Smearing bounds for a quantum plasma of three species

Point charges Z fill space on a rigid background of charge density −3/(4πr_s³), with Coulomb forces, in Hartree units. We bound the ground-state energy per particle, ε, at r_s = 0.06, 0.6, 2 and 6.

Species | Fixed share | Z | Mass | Statistics
A | 0.6 | 1 | 1 | Bose
B | 0.3 | 2 | 3 | Bose
C | 0.1 | 3 | 5 | Fermi, one flavour

Bounds are rounded outwards (lower ones down, upper ones up), and each species' trial energy is rounded up. Gaps come from the printed numbers.

Following Lieb and Narnhofer, smear each charge over a radius R, with a share Q(y) of it within yR. By Newton's theorem that lowers the repulsion, and with the self-energies Z²α/R added the electrostatic energy is positive. Here α = (1 + ∫₀¹Q²/y² dy)/2. The background costs ZβR²/(2r_s³) more, with β = ∫₀¹y² dQ. The best R = r_s∛(Zα/β) bounds the potential energy by −cZ^(5/3)/r_s, where c = (3/2)∛(α²β).

(a) The density ∝ y(1 + 5y³)(1 − y³) has Q = (7/9)y⁴ + (16/9)y⁷ − (14/9)y¹⁰, so Q²/y² = (49/81)y⁶ + (224/81)y⁹ + (20/27)y¹² − (448/81)y¹⁵ + (196/81)y¹⁸. Then 2α = 1 + 7/81 + 112/405 + 20/351 − 28/81 + 196/1539 = 1484/1235, and β = 14/27 + 112/81 − 35/27 = 49/81. So ∛(α/β) = 0.9977 and c ≤ 0.9033.

(b) The density ∝ (1 + 4y)(1 − y⁶) has Q = (15/37)y³ + (45/37)y⁴ − (5/37)y⁹ − (18/37)y¹⁰, so Q²/y² = (225/1369)y⁴ + (1350/1369)y⁵ + (2025/1369)y⁶ − (150/1369)y¹⁰ − (990/1369)y¹¹ − (1620/1369)y¹² + (25/1369)y¹⁶ + (180/1369)y¹⁷ + (324/1369)y¹⁸. Then 2α = 1 + 45/1369 + 225/1369 + 2025/9583 − 150/15059 − 165/2738 − 1620/17797 + 25/23273 + 10/1369 + 324/26011 = 1122614435/885258374, and β = 9/37 + 30/37 − 45/407 − 15/37 = 219/407. So ∛(α/β) = 1.056 and c ≤ 0.9005.

(c) The density ∝ (1 + 3y)(1 − y⁶)/y² has Q = (56/111)y + (28/37)y² − (8/111)y⁷ − (7/37)y⁸, so Q²/y² = 3136/12321 + (3136/4107)y + (784/1369)y² − (896/12321)y⁶ − (1232/4107)y⁷ − (392/1369)y⁸ + (64/12321)y¹² + (112/4107)y¹³ + (49/1369)y¹⁴. Then 2α = 1 + 3136/12321 + 1568/4107 + 784/4107 − 128/12321 − 154/4107 − 392/12321 + 64/160173 + 8/4107 + 49/20535 = 1403306/800865, and β = 56/333 + 14/37 − 56/999 − 28/185 = 1694/4995. So ∛(α/β) = 1.372 and c ≤ 0.9578.

The uniform ball has α = β = 3/5 and c = 9/10, the best of these. Here ⟨Z^(5/3)⟩ = 0.6 + 0.3 × 3.1748 + 0.1 × 6.2403 = 2.1765, which one radius for all would raise to ∛(⟨Z²⟩²⟨Z⟩) = ∛(2.7² × 1.5) = 2.2196. Ideal Fermi seas bound the kinetic energy by (0.1 × 0.057676)/r_s² = 0.0057676/r_s². From above, fermions take the best of a Fermi sea and a polarized determinant of Gaussians on a bcc lattice while bosons take a Bogoliubov state or a bcc crystal of Gaussians. The species are either mixed but independent, or apart in neutral domains, and the table has each one's energy per particle.

r_s | 0.06 | 0.6 | 2 | 6
ε ≥, uniform balls of one radius | −31.70 | −3.314 | −0.9974 | −0.3328
ε ≥, (a) | −31.17 | −3.261 | −0.9816 | −0.3276
ε ≥, (b) | −31.07 | −3.251 | −0.9786 | −0.3265
ε ≥, (c) | −33.15 | −3.459 | −1.0409 | −0.3473
ε ≥, uniform balls with R ∝ ∛Z | −31.05 | −3.249 | −0.9780 | −0.3264
A mixed | −2.40 (Bogoliubov) | −0.352 (Bogoliubov) | −0.1187 (Bogoliubov) | −0.0466 (crystal)
B mixed | −11.71 (Bogoliubov) | −1.831 (crystal) | −0.7739 (crystal) | −0.2965 (crystal)
C mixed | −19.08 (sea) | −4.331 (crystal) | −1.4507 (crystal) | −0.5095 (crystal)
ε ≤, mixed | −6.86 | −1.193 | −0.4484 | −0.1678
A apart | −3.06 (Bogoliubov) | −0.459 (Bogoliubov) | −0.1573 (Bogoliubov) | −0.0561 (Bogoliubov)
B apart | −15.37 (Bogoliubov) | −2.138 (crystal) | −0.9888 (crystal) | −0.3907 (crystal)
C apart | −13.19 (sea) | −6.815 (crystal) | −2.3846 (crystal) | −0.8527 (crystal)
ε ≤, apart | −7.76 | −1.598 | −0.6294 | −0.2361
best gap/(0.9⟨Z^(5/3)⟩/r_s) | 71% | 51% | 36% | 28%